Electrons at fillings 1/6, 2/7 and 1/2 of graphene's N = 3 Landau level, between two metal gates

Spin-polarized electrons on the infinite plane are confined to graphene's N = 3 Landau level, with ν particles per flux quantum. Lengths are in magnetic lengths ℓ, and energies in e²/ℓ. Metal planes lie at distance 1 on both sides. The pair potential is v(r) = Σⱼ (−1)ʲ/√(r² + 4j²), summed over all integers j, with transform v̂(k) = 2π tanh(k)/k. The level's form factor is F = 1 − (5/4)x + (1/4)x² − (1/96)x³, with x = k². We bound ε, the least interaction energy per particle less the uniform mean field, in this projected model.

Bounds are rounded outwards: lower ones and their terms down, and upper ones (the trial states' energies) up. Gaps and percentages come from the printed numbers.

The guiding centres Rⱼ have a structure factor s = ⟨|Σⱼ exp(ik·Rⱼ)|²⟩/N ≥ 0, averaged over angles and without the mean density's peak. Write x = k² and [f] = ∫s f exp(−x/2) dx. A particle has on average aₘ = 2ν − 2(−1)ᵐ + [Lₘ] ≥ 0 partners of relative angular momentum m, with Laguerre's Lₘ(x). The statistics make aₘ = 0 for even m. With U = (1 − (5/4)x + (1/4)x² − (1/96)x³)² v̂/(4π), ε = ε₀ + [U]/2, where ε₀ = −½∫U exp(−x/2) dx = −0.13892, rounded down. Since s ≥ 0, any W ≤ U has [W] ≤ [U]. A certificate is a W whose moment the constraints bound from below. Interval arithmetic proves each inequality for all x > 0.

Those are the pair constraints. For three-fermion operators O, ⟨O†O + OO†⟩ ≥ 0 gives matrix conditions on the same unknowns. T2 is for a pair with odd m and a hole with angular momentum j about it, up to some m + j. Its diagonal is aₘ/4 + [ψ] ≥ 1, where ψ = 2(i!/(i + l)!) xˡ Lᵢ⁽ˡ⁾(x)² exp(−x/2), i = min(m, j) and l = |m − j|. T1 is for three particles, up to some total angular momentum, and starts with 3a₁ + a₃ ≥ 16 − 16/(3ν).

ν = 1/6. Use T2 for m = 5 and j = 3, with ψ = (1/10)x²(10 − 10x + (5/2)x² − (1/6)x³)² exp(−x/2).
W = 0.0705L₀ + 0.0277L₂ + 0.0202L₃ + 0.0374L₄ + 0.03685L₅ + 0.0202L₆ + 0.0043L₇ + 0.005ψ = 0.21715 − 0.60115x + 1.0745x²/2 − 1.0928x³/6 + 0.67515x⁴/24 − 0.24835x⁵/120 + 0.0503x⁶/720 − 0.0043x⁷/5040 + 0.005ψ ≤ U

x | 0.5 | 1.1 | 2 | 4.1 | 7.4 | 10 | 15
U | 0.0819 | 0.0028 | 0.1069 | 0.0978 | 0.2707 | 1.498 | 1.442
W | 0.0329 | 0.0026 | 0.0963 | 0.0977 | 0.2698 | 1.496 | 1.144

So [W] = 0.1939 − 0.4343ν + 0.0202a₃ + 0.0356a₅ + 0.0043a₇ + 0.005(a₅/4 + [ψ] − 1), and ε ≥ −0.13892 + 0.06075 = −0.07817.

ν = 2/7. Use T2 for m = 3 and j = 2, with ψ = (2/3)x(3 − 3x + (1/2)x²)² exp(−x/2). The optimum with pair constraints alone violates it, with a₃/4 + [ψ] = 0.872.
W = 0.05577L₀ + 0.02014L₂ + 0.01747L₃ + 0.03151L₄ + 0.02707L₅ + 0.01367L₆ + 0.00181L₇ + 0.01856ψ = 0.16744 − 0.44877x + 0.77537x²/2 − 0.75096x³/6 + 0.43526x⁴/24 − 0.1471x⁵/120 + 0.02634x⁶/720 − 0.00181x⁷/5040 + 0.01856ψ ≤ U

x | 0.5 | 1 | 2 | 4.8 | 7 | 10.7 | 15
U | 0.0819 | 0.00004 | 0.1069 | 0.0342 | 0.1608 | 1.853 | 1.442
W | 0.0382 | 0.00002 | 0.0817 | 0.0341 | 0.1530 | 1.852 | 1.366

So [W] = 0.16804 − 0.33488ν + 0.01283a₃ + 0.02707a₅ + 0.00181a₇ + 0.01856(a₃/4 + [ψ] − 1), and ε ≥ −0.13892 + 0.03618 = −0.10274.

ν = 1/2. Use T2 for m = 5 and j = 1, with ψ = (1/60)x⁴(5 − x)² exp(−x/2). The optimum with pair constraints alone violates it, with a₅/4 + [ψ] = 0.645.
W = 0.0041L₀ + 0.0016L₂ + 0.0071L₄ + 0.0087L₅ + 0.0048L₆ + 0.0001L₇ + 0.0348ψ = 0.0264 − 0.1046x + 0.2053x²/2 − 0.2149x³/6 + 0.1261x⁴/24 − 0.0396x⁵/120 + 0.0055x⁶/720 − 0.0001x⁷/5040 + 0.0348ψ ≤ U

x | 0.5 | 1.1 | 2 | 4 | 7.4 | 10 | 16.2
U | 0.0819 | 0.0028 | 0.1069 | 0.1071 | 0.2707 | 1.498 | 0.5336
W | −0.0038 | 0.0025 | 0.0460 | 0.0163 | 0.2703 | 1.388 | 0.4585

So [W] = 0.0524 − 0.0528ν + 0.0001a₇ + 0.0348(a₅/4 + [ψ] − 1), and ε ≥ −0.13892 + 0.01300 = −0.12592.

Upper bounds come from Hartree–Fock states. Uniform occupation gives νε₀, and each density wave adds its direct energy less its exchange. Laughlin's 1/p state has aₘ = 0 for m < p, so its energy is at most the largest that the constraints then allow. Each crystal starts as named and is iterated towards self-consistency, which changes its pattern where marked. Two crystals that converged poorly, and one with nearly the same aₘ as another, are left out.

State | ν = 1/6 | ν = 2/7 | ν = 1/2
uniform occupation | −0.0231 | −0.0396 | −0.0694
stripes | −0.0549 (period 6.2) | −0.0758 (period 6.4) | −0.1004 (period 6.8)
triangular Wigner crystal | −0.0622 | – | −0.0790
triangular crystal of 2-particle bubbles | −0.0572 | −0.0817 | –
triangular crystal of 4-particle bubbles | −0.0617 (relaxed to another pattern) | −0.0625 | −0.0964
Laughlin fluid | 0.0346 (1/5 with quasiholes) | 0.0074 (1/3 with quasiholes) | –
triangular crystal of 3-particle bubbles | – | −0.0803 | −0.0941
triangular crystal of 5-particle bubbles | – | −0.0433 | −0.0937
domains of Laughlin's 1/3 and 2/3 | – | – | −0.0297

Optimized lower bounds follow, first from the pair constraints up to a given m, and last with one group of them left out.

Constraints | ν = 1/6 | ν = 2/7 | ν = 1/2 | Time
s ≥ 0 alone | −0.1390 | −0.1390 | −0.1390 | –
m ≤ 1 | −0.1390 | −0.1390 | −0.1390 | 0.1 s
m ≤ 3 | −0.1390 | −0.1390 | −0.1390 | 0.09 s
m ≤ 5 | −0.1178 | −0.1269 | −0.1369 | 0.06 s
m ≤ 7 | −0.0788 | −0.1033 | −0.1308 | 0.07 s
m ≤ 11 | −0.0763 | −0.1026 | −0.1292 | 0.1 s
m ≤ 15 | −0.0761 | −0.1025 | −0.1292 | 0.1 s
m ≤ 19 | −0.0759 | −0.1025 | −0.1292 | 0.2 s
pairs and T1 to 15 | −0.0759 | −0.1025 | −0.1138 | 0.3 s
pairs and T2 to 4 | −0.0759 | −0.1025 | −0.1282 | 0.1 s
pairs and T2 to 10 | −0.0757 | −0.0983 | −0.1160 | 0.4 s
pairs and T1 to 15 and T2 to 16 | −0.0752 | −0.0980 | −0.1124 | 1.4 s
m ≤ 19 without the statistics' zeros | −0.0761 | −0.1026 | −0.1300 | –
m ≤ 19 without aₘ ≥ 0 | −0.1372 | −0.1375 | −0.1379 | –

With gaps relative to the best trial state's gain over uniform occupation:
At ν = 1/6, −0.0752 ≤ ε ≤ −0.0622 (33%); T1 and T2 close 5.1% of the gap that pairs leave.
At ν = 2/7, −0.0980 ≤ ε ≤ −0.0817 (39%); T1 and T2 close 22% of the gap that pairs leave.
At ν = 1/2, −0.1124 ≤ ε ≤ −0.1004 (39%); T1 and T2 close 58% of the gap that pairs leave.

The first amplitudes at the relaxations' optima are uncertified, and 0 means under 0.0005.

m | 1 | 3 | 5 | 7
pseudopotential Vₘ | 0.0487 | 0.0510 | 0.0564 | 0.0162
ν = 1/6: aₘ with pair constraints | 0.03 | 0 | 0 | 0
with T1 and T2 | 0 | 0 | 0 | 0
in the best trial state | 0.004 | 0.05 | 0.28 | 0.81
ν = 2/7: aₘ with pair constraints | 1.04 | 0 | 0 | 0
with T1 and T2 | 1.19 | 0 | 0 | 0.81
in the best trial state | 1.01 | 0.14 | 0.59 | 1.18
ν = 1/2: aₘ with pair constraints | 2.25 | 1.11 | 0 | 3.38
with T1 and T2 | 1.95 | 1.30 | 0.84 | 3.01
in the best trial state | 2.13 | 1.36 | 1.42 | 1.74